Pairing of 22 active neutrons in the orbits above ⁵⁶Ni: quasi-spin bounds

Above a frozen core, the model keeps five levels (p3/2, f5/2, p1/2, g9/2, d5/2) at ε = 0, 0.8, 1.1, 3.5, 6 MeV, with room for Ω = 2, 3, 1, 5, 3 time-reversed pairs. All 22 neutrons are paired (seniority 0). With p_j pairs in level j, and S₊ = Σ S_j₊ creating a pair in any state,
H = 1.6 p₂ + 2.2 p₃ + 7 p₄ + 12 p₅ − G S₊S₋, G = 0.6 MeV.
Bound the lowest energy E in this sector.

Bounds are rounded outwards (lower ones down, upper ones up), and the terms that go into them to the safe side. Gaps come from the printed numbers, unless stated otherwise.

The levels are quasi-spins 1, 3/2, 1/2, 5/2, 3/2, with S_j₊S_j₋ = p_j(Ω_j − p_j + 1). The Fermi sea p = (2, 3, 1, 5, 0) gives E ≤ 42 − 0.6·(2·1 + 3·1 + 1·1 + 5·1) = 35.4. The total quasi-spin is ≤ 7, so its Casimir gives S₊S₋ ≤ 11·4 = 44 and E ≥ 42 − 0.6·44 = 15.6. The state φ that attains 44 fills each level to 11/14, and has energy (11/14)·78 − 26.4 ≤ 34.89.

Schur complement. The state φ draws 11 of 14 places without replacement, so its energy variance is (11·3/13)·[689.52/14 − (78/14)²] ≤ 46.227. Orthogonal to φ the quasi-spin is ≤ 6, so S₊S₋ ≤ 10·3 and H ≥ 42 − 0.6·30 = 24. With φ's energy rounded down, the lower root of (34.885 − E)(24 − E) = 46.227 gives E ≥ 20.73.

Cauchy–Schwarz. Here the hole ordering S₊S₋ = S₋S₊ + 8 does better. With weights w = 0.087, 0.147, 0.052, 0.387, 0.327 of sum 1, S₋S₊ ≤ Σ S_j₋S_j₊/w_j, so H ≥ Σ f_j(p_j) − 4.8 with convex f_j:
f₁ = −(0.6/0.087)(p + 1)(2 − p), increments 0, 13.79
f₂ = 1.6 p − (0.6/0.147)(p + 1)(3 − p), increments −2.48, 5.68, 13.84
f₃ = 2.2 p − (0.6/0.052)(p + 1)(1 − p), increments 13.74
f₄ = 7 p − (0.6/0.387)(p + 1)(5 − p), increments 2.35, 5.45, 8.55, 11.65, 14.75
f₅ = 12 p − (0.6/0.327)(p + 1)(3 − p), increments 10.17, 13.83, 17.50
The 11 smallest increments end at 13.83 (next: 13.84) and give p = (2, 2, 1, 4, 2), so E ≥ 0 − 9.045 + 2.2 + 20.248 + 18.495 − 4.8 ≥ 27.09.

Two-level pieces. Write H as a sum of four pieces, each with one step of the spectrum and a share of G, so that E is at least the sum of their minima. With q pairs above level k, a piece is tridiagonal in q, for two quasi-spins that Perron–Frobenius makes maximal.
k | piece | quasi-spins | q | lowest ≥
1 | 1.6 q − 0.006 S₊S₋ | 1, 6 | 9 to 11 | 14.170
2 | 0.6 q − 0.018 S₊S₋ | 5/2, 9/2 | 6 to 9 | 3.023
3 | 4.8 q − 0.204 S₊S₋ | 3, 4 | 5 to 8 | 17.753
4 | 5 q − 0.372 S₊S₋ | 11/2, 3/2 | 0 to 3 | −7.353
Piece 1 has diagonal (14.172, 15.808, 17.468) and off-diagonal −0.006·(√60, √44). Shifted by −14.170, its pivots are 0.00200, 0.558, 3.3 > 0.
Piece 2 has diagonal (3.078, 3.678, 4.35, 5.094) and off-diagonal −0.018·(√105, √128, 9). Shifted by −3.023, its pivots are 0.0550, 0.0365, 0.189, 1.9 > 0.
Piece 3 has diagonal (18.696, 23.088, 28.296, 34.32) and off-diagonal −0.204·(√108, √140, √96). Shifted by −17.753, its pivots are 0.943, 0.569, 0.300, 3.2 > 0.
Summing all four, E ≥ 27.59.

Barta. No off-diagonal element of H is positive, so E is at least the least local energy Hψ/ψ of any ψ > 0. With the amplitude Π x_j^p_j on each placement of the 11 pairs, Hψ/ψ = Σ 2ε_j p_j − G[11 + (Σ p_j/x_j)(Σ (Ω_j − p_j) x_j)]. For x = 1, 0.9, 0.86, 0.57, 0.26, the five lowest of the 29 fillings p and the highest are
(2, 3, 1, 5, 0): 42 − 0.6·(11 + 15.269·0.78) ≥ 28.25
(2, 3, 1, 2, 3): 57 − 0.6·(11 + 21.544·1.71) ≥ 28.29
(0, 2, 1, 5, 3): 76.4 − 0.6·(11 + 23.696·2.9) ≥ 28.56
(2, 0, 1, 5, 3): 73.2 − 0.6·(11 + 23.474·2.7) ≥ 28.57
(1, 1, 1, 5, 3): 74.8 − 0.6·(11 + 23.585·2.8) ≥ 28.57
(0, 3, 1, 5, 2): 66 − 0.6·(11 + 20.961·2.26) ≥ 30.97
So E ≥ 28.25.

The projected BCS state (S₁₊ + 0.89 S₂₊ + 0.84 S₃₊ + 0.51 S₄₊ + 0.23 S₅₊)¹¹|0⟩/11! has a squared norm of about 0.00338, the t¹¹ coefficient of (1 + t)² (1 + 0.7921 t)³ (1 + 0.7056 t) (1 + 0.2601 t)⁵ (1 + 0.0529 t)³. It has ⟨p⟩ ≈ 1.90, 2.81, 0.928, 4.09, 1.27 and, from unrounded values, Σ 2ε_j⟨p_j⟩ ≤ 50.4607 and ⟨S₊S₋⟩ ≥ 35.1708, so E ≤ 50.4607 − 0.6·35.1708 ≤ 29.359. Barta's least and greatest local energies Hψ/ψ for a converged ψ > 0 (29 components, 20 ms) give 29.337 ≤ E ≤ 29.338, with ⟨p⟩ ≈ 1.90, 2.81, 0.929, 4.10, 1.26. That upper bound is a gain of 6.062 MeV on the sea, of which this projected state misses 0.35%.

The column G = 0.6 gives the gap from each lower bound above to 29.338, as a share of that gain. The other two use their own gains, and retuned, unrounded bounds.
method | G = 0.15 | G = 0.6 | G = 2.4 | time
Casimir | 3384% | 227% | 29% | <1 ms
Schur | 3570% | 142% | 2.2% | <1 ms
Cauchy–Schwarz | 0.75% | 37% | 24% | 50 ms
two-level pieces | 65% | 29% | 1.2% | 0.2 s
Barta | 159% | 18% | 0.43% | 20 ms